A particle in a floor plan of 16 rectangles

· · A · · ·
· B C · · ·
· D E F G H
I J K L M ·
· N O P · ·

The columns are 2, 1, 1, 1, 3 and 3 wide, and the rows, from the top, 1, 2, 2, 2 and 4 high. Bound the lowest eigenvalue λ of the continuum −∇² in the lettered region, with ψ = 0 on its walls. Which shared edges matter most to the lower bound?

Bounds are rounded outwards (lower ones down, upper ones up). Gaps and losses come from the printed bounds.

Enlarging the region lowers λ, so the enclosing 11×11 box gives λ ≥ π²(1/121 + 1/121) ≥ 0.1631. Rounding it into a disc of the same area 51 also lowers it (Faber–Krahn), so λ ≥ 2.4048²π/51 ≥ 0.3562. Along a wall-to-wall chord of length ℓ, the kinetic energy is at least π²/ℓ² per unit probability. Summed over the axis-parallel chords through a point, 1/ℓ² is 1/121 + 1/81 = 202/9801 in E; 1/100 + 1/81 = 181/8100 in D; 1/121 + 1/64 = 185/7744 in K; 1/100 + 1/64 = 41/1600 in J; 1/81 + 1/64 = 145/5184 in F; 1/64 + 1/64 = 1/32 in L; and no less in A, B, C, G, H, I, M, N, O and P. So λ ≥ 202π²/9801 ≥ 0.2034.

The inscribed 6×4 rectangle DEFGJKLM gives λ ≤ 13π²/144 ≤ 0.8911. A better trial state mixes the normalized ground states of three rectangles, each extended by zero: u₁ on DEFGJKLM (6×4, level 0.8911), u₂ on DEFJKLNOP (3×8, level 1.251) and u₃ on IJKLM (8×2, level 2.622). Where they overlap, (∫uᵢuⱼ, ∫∇uᵢ·∇uⱼ) is (0.360, 0.155) for u₁u₂; (0.534, 0.413) for u₁u₃; (0.428, 0.133) for u₂u₃. These are rounded to the safe side, and ψ = 10u₁ + 4u₂ + u₃ has ∫ψ² ≥ 159.904 and ∫|∇ψ|² ≤ 133.472, so λ ≤ 0.8348.

Hersch's method gives each shared edge its own number p, and adds p∫ψ² over that edge to the energy on one side and −p∫ψ² on the other, which changes nothing in total. Each rectangle then separates into intervals with these Robin coefficients at their ends (∞ at walls), and λ is at least the lowest rectangle's level. The table gives each interval's two coefficients and its ground state, with rounded constants and coordinates measured within the rectangle, and adds up the exact levels, each rounded down.

rectangle | x ends: ground state | y ends: ground state | level ≥
A | (∞, ∞): sin(πx) | (−3.04, ∞): sinh(3.03(1−y)) | 9.869 − 9.155 = 0.714
B | (∞, −0.58): sin(1.08x) | (−0.79, ∞): sinh(0.699(2−y)) | 1.159 − 0.489 = 0.670
C | (0.58, ∞): sin(1.87(1−x)) | (−1.68, 3.04): sinh(1.68(2−y) + 0.62) | 3.501 − 2.819 = 0.682
D | (∞, −0.67): sin(0.963x) | (−0.53, 0.79): sinh(0.498(2−y) + 0.74) | 0.927 − 0.249 = 0.678
E | (0.67, −0.05): cos(0.695x − 0.77) | (−0.21, 1.68): sin(0.434(2−y) + 0.25) | 0.483 + 0.188 = 0.671
F | (0.05, 0.13): cos(0.419x − 0.12) | (−0.11, ∞): sin(0.708(2−y)) | 0.175 + 0.501 = 0.676
G | (−0.13, 1.34): sin(0.316(3−x) + 0.23) | (−0.04, ∞): sin(0.759(2−y)) | 0.100 + 0.576 = 0.676
H | (−1.34, ∞): sinh(1.34(3−x)) | (∞, ∞): sin(πy/2) | −1.794 + 2.467 = 0.673
I | (∞, −1.35): sinh(1.34x) | (∞, ∞): sin(πy/2) | −1.789 + 2.467 = 0.678
J | (1.35, −0.48): sin(0.414x + 0.30) | (0.69, 0.53): cos(0.708y − 0.77) | 0.171 + 0.500 = 0.671
K | (0.48, −0.04): cos(0.605x − 0.67) | (0.51, 0.21): cos(0.554y − 0.74) | 0.365 + 0.306 = 0.671
L | (0.04, 0.31): cos(0.569x − 0.070) | (0.94, 0.11): sin(0.595y + 0.56) | 0.323 + 0.353 = 0.676
M | (−0.31, ∞): sin(0.152(3−x)) | (∞, 0.04): sin(0.810y) | 0.023 + 0.656 = 0.679
N | (∞, −0.58): sin(1.08x) | (∞, −0.69): sinh(0.684y) | 1.159 − 0.469 = 0.690
O | (0.58, 0.42): cos(0.958x − 0.54) | (∞, −0.51): sinh(0.490y) | 0.917 − 0.241 = 0.676
P | (−0.42, ∞): sin(1.25(1−x)) | (∞, −0.94): sinh(0.939y) | 1.551 − 0.882 = 0.669

Hence λ ≥ 0.669, set by P. Subdividing tightens this. Each row below uses the optimal p on its grid for the lower bound, and Rayleigh–Ritz with piecewise biquadratic functions for the upper one. Graded parts grow as 1:3:5:… from both ends.

parts per side | numbers p | functions | lower | upper | gap/upper | time
1 | 21 | 43 | 0.675 | 0.739 | 8.7% | 10 ms
2 equal | 106 | 213 | 0.694 | 0.731 | 5.1% | 30 ms
4 equal | 468 | 937 | 0.709 | 0.728 | 2.6% | 70 ms
8 equal | 1960 | 3921 | 0.7179 | 0.7258 | 1.1% | 0.3 s
8 graded | 1960 | 3921 | 0.7213 | 0.7251 | 0.52% | 0.3 s
16 graded | 8016 | 16033 | 0.7238 | 0.7250 | 0.17% | 1.3 s

The certificate's 0.669 closes 85% of the gap between Faber–Krahn's 0.3562 and the upper bound 0.7250.

The undivided rectangles give 0.6759 with optimal p. Here one edge at a time is held at p = 0, a plain Neumann cut, and the others are re-optimized.

edge | size of its best p | λ ≥ | loss
I–J | 1.35 | 0.5886 | 0.0873
J–K | 0.48 | 0.6088 | 0.0671
D–E | 0.67 | 0.6265 | 0.0494
L–P | 0.94 | 0.6265 | 0.0494
L–M | 0.31 | 0.6319 | 0.0440
N–O | 0.58 | 0.6391 | 0.0368
C–E | 1.68 | 0.6470 | 0.0289
G–H | 1.34 | 0.6505 | 0.0254
K–O | 0.51 | 0.6507 | 0.0252
O–P | 0.41 | 0.6530 | 0.0229
J–N | 0.69 | 0.6588 | 0.0171
D–J | 0.53 | 0.6639 | 0.0120
E–K | 0.21 | 0.6691 | 0.0068
F–G | 0.14 | 0.6713 | 0.0046

No other edge costs more than the last row. The largest p, 3.05 at A–C, isn't the most needed: its two rectangles hold 0.1% of the best trial state, and those of I–J hold 6.6%.